Entropy of a five-state model with exclusions on the square lattice

Each site of the infinite square lattice is in one of the states a, b, c, d, e. Nearest neighbours may not form the pairs ae, be, cc, dd or de, in either order. All allowed configurations have weight 1. Bound κ = lim Z^(1/N), where Z sums these weights on a rectangle of N sites with free boundaries. The entropy per site is ln κ.

Bounds are rounded outwards (lower ones down, upper ones up), and the gaps between them come from the printed numbers.

Let λₙ and μₙ be the growth factors of Z per row on an open strip and on a cylinder, with rows of n sites. Building Z column by column instead uses a matrix S that is symmetric, because the weights are mirror symmetric. Rayleigh's principle for S, with half of a strip as trial vector, gives κ^(n−m) ≥ λₙ/λₘ for odd m < n, and tr Sⁿ gives κⁿ ≤ μₙ for even n (Calkin–Wilf).

Each growth factor is the top eigenvalue of a transfer matrix T. Rows equivalent under spatial symmetry or exchanging a with b form one class, as do those joined by a slash, which continue alike. Entry (i, j) sums the weights of all rows of class j that can follow one of class i. Rows that are forbidden, or that nothing can follow, are left out.

Strip of 1, on a, c, d, e: T = [2 1 1 0; 2 0 1 1; 2 1 0 0; 0 1 0 1] has the characteristic factor x⁴ − 3x³ − 4x² + 5x + 4, so λ₁ ≈ 3.6386.
Strip of 2, on aa/ab, ac, ad, cd, ce, ee: T = [4 4 4 2 0 0; 4 2 4 1 1 0; 4 4 2 1 0 0; 4 2 2 1 1 0; 0 2 0 1 1 1; 0 0 0 0 2 1] maps (225, 185, 181, 154, 49, 9) to (2672, 2197, 2156, 1835, 582, 107), so 2672/225 ≤ λ₂ ≤ 1835/154. Numerically, λ₂ ≈ 11.888. Closing it changes nothing, so μ₂ = λ₂.
Strip of 3, on aaa/aab/aba, aac/abc, aad/abd, aca/acb, acd, ace, ada/adb, adc, cac, cad, cdc, cec, cee, dad, dcd, dce, ece, eee: T = [8 8 8 4 4 0 4 4 2 4 1 0 0 2 1 0 0 0; 8 4 8 4 4 2 4 2 0 2 0 0 0 2 1 1 0 0; 8 8 4 4 2 0 4 4 2 2 1 0 0 0 0 0 0 0; 8 8 8 0 0 0 4 4 2 4 1 1 0 2 0 0 0 0; 8 8 4 0 0 0 4 4 2 2 1 1 0 0 0 0 0 0; 0 4 0 0 0 0 0 2 2 2 1 1 1 0 0 0 0 0; 8 8 8 4 4 0 0 0 2 4 0 0 0 2 1 0 0 0; 8 4 8 4 4 2 0 0 0 2 0 0 0 2 1 1 0 0; 8 0 8 4 4 4 4 0 0 0 0 0 0 2 1 2 1 0; 8 4 4 4 2 2 4 2 0 2 0 0 0 0 0 0 0 0; 8 0 8 4 4 4 0 0 0 0 0 0 0 2 1 2 1 0; 0 0 0 4 4 4 0 0 0 0 0 0 0 0 1 2 1 1; 0 0 0 0 0 2 0 0 0 0 0 0 1 0 0 1 1 1; 8 8 0 4 0 0 4 4 2 0 1 0 0 0 0 0 0 0; 8 8 0 0 0 0 4 4 2 0 1 1 0 0 0 0 0 0; 0 4 0 0 0 0 0 2 2 0 1 1 1 0 0 0 0 0; 0 0 0 0 0 0 0 0 2 0 1 1 2 0 0 0 0 1; 0 0 0 0 0 0 0 0 0 0 0 1 2 0 0 0 1 1], so λ₃ ≈ 39.592.
Cylinder of 3, on aaa/aab, aac/abc, aad/abd, acd, cee, eee: T = [8 12 12 12 0 0; 8 8 12 8 0 0; 8 12 8 8 0 0; 8 8 8 6 0 0; 0 0 0 0 2 1; 0 0 0 0 3 1] has the characteristic factor x³ − 34x² − 88x + 64, so μ₃ ≈ 36.371.
Cylinder of 4, on aaaa/aaab/aabb/abab, aaac/aabc/abac, aaad/aabd/abad, aacd/abcd, acac/acbc, acad/acbd, acdc, acec, adad/adbd, adcd, cdcd, cdce, cece, ceee, eeee: T = [16 32 32 32 8 16 8 0 8 8 2 0 0 0 0; 16 24 32 24 4 12 4 2 8 6 1 1 0 0 0; 16 32 24 24 8 12 6 0 4 4 1 0 0 0 0; 16 24 24 20 4 8 4 2 4 4 1 1 0 0 0; 16 16 32 16 4 8 4 4 8 4 1 2 1 0 0; 16 24 24 16 4 12 2 2 4 2 0 0 0 0 0; 16 16 24 16 4 4 4 4 4 4 1 2 1 0 0; 0 8 0 8 4 4 4 4 0 2 1 2 1 1 0; 16 32 16 16 8 8 4 0 4 4 1 0 0 0 0; 16 24 16 16 4 4 4 2 4 4 1 1 0 0 0; 16 16 16 16 4 0 4 4 4 4 1 2 1 0 0; 0 8 0 8 4 0 4 4 0 2 1 2 1 1 0; 0 0 0 0 4 0 4 4 0 0 1 2 1 2 1; 0 0 0 0 0 0 0 2 0 0 0 1 1 3 1; 0 0 0 0 0 0 0 0 0 0 0 0 2 4 1], so μ₄ ≈ 123.84.

Each eigenvalue lies between a Rayleigh quotient and the largest ratio (Tv)ᵢ/vᵢ of a positive vector (Collatz–Wielandt), and what follows uses those enclosures unrounded, or the exact values. The table takes the best m, and gives the least gap so far in ln κ over the entropy, Δ ≈ 1.20 per site. The time at n = 5 includes finding μ₅.
n | m | κ ≥ | κ ≤ | gap/Δ | time
2 | 1 | 3.2672 | 3.4480 | 4.5% | <0.01 s
3 | 1 | 3.2986 | – | 3.7% | <0.01 s
4 | 3 | 3.3319 | 3.3360 | 0.10% | 0.02 s
5 | 3 | 3.3320 | – | 0.10% | 0.09 s
6 | 5 | 3.33221 | 3.33244 | 0.0058% | 0.7 s
7 | 5 | 3.33222 | – | 0.0055% | 0.7 s
8 | 7 | 3.332221 | 3.332238 | 0.00043% | 18 s

Parity matters here: μ₃^(1/3) = 3.313 is below κ.

Altogether 1.2036390 ≤ ln κ ≤ 1.2036442. With activities exp(∓0.005) for state c, μ₈ gives κ ≤ 3.329554 and κ ≤ 3.334931. By convexity, with κ ≥ 3.332221, its share ρ of the sites obeys 0.1601 ≤ ρ ≤ 0.1626.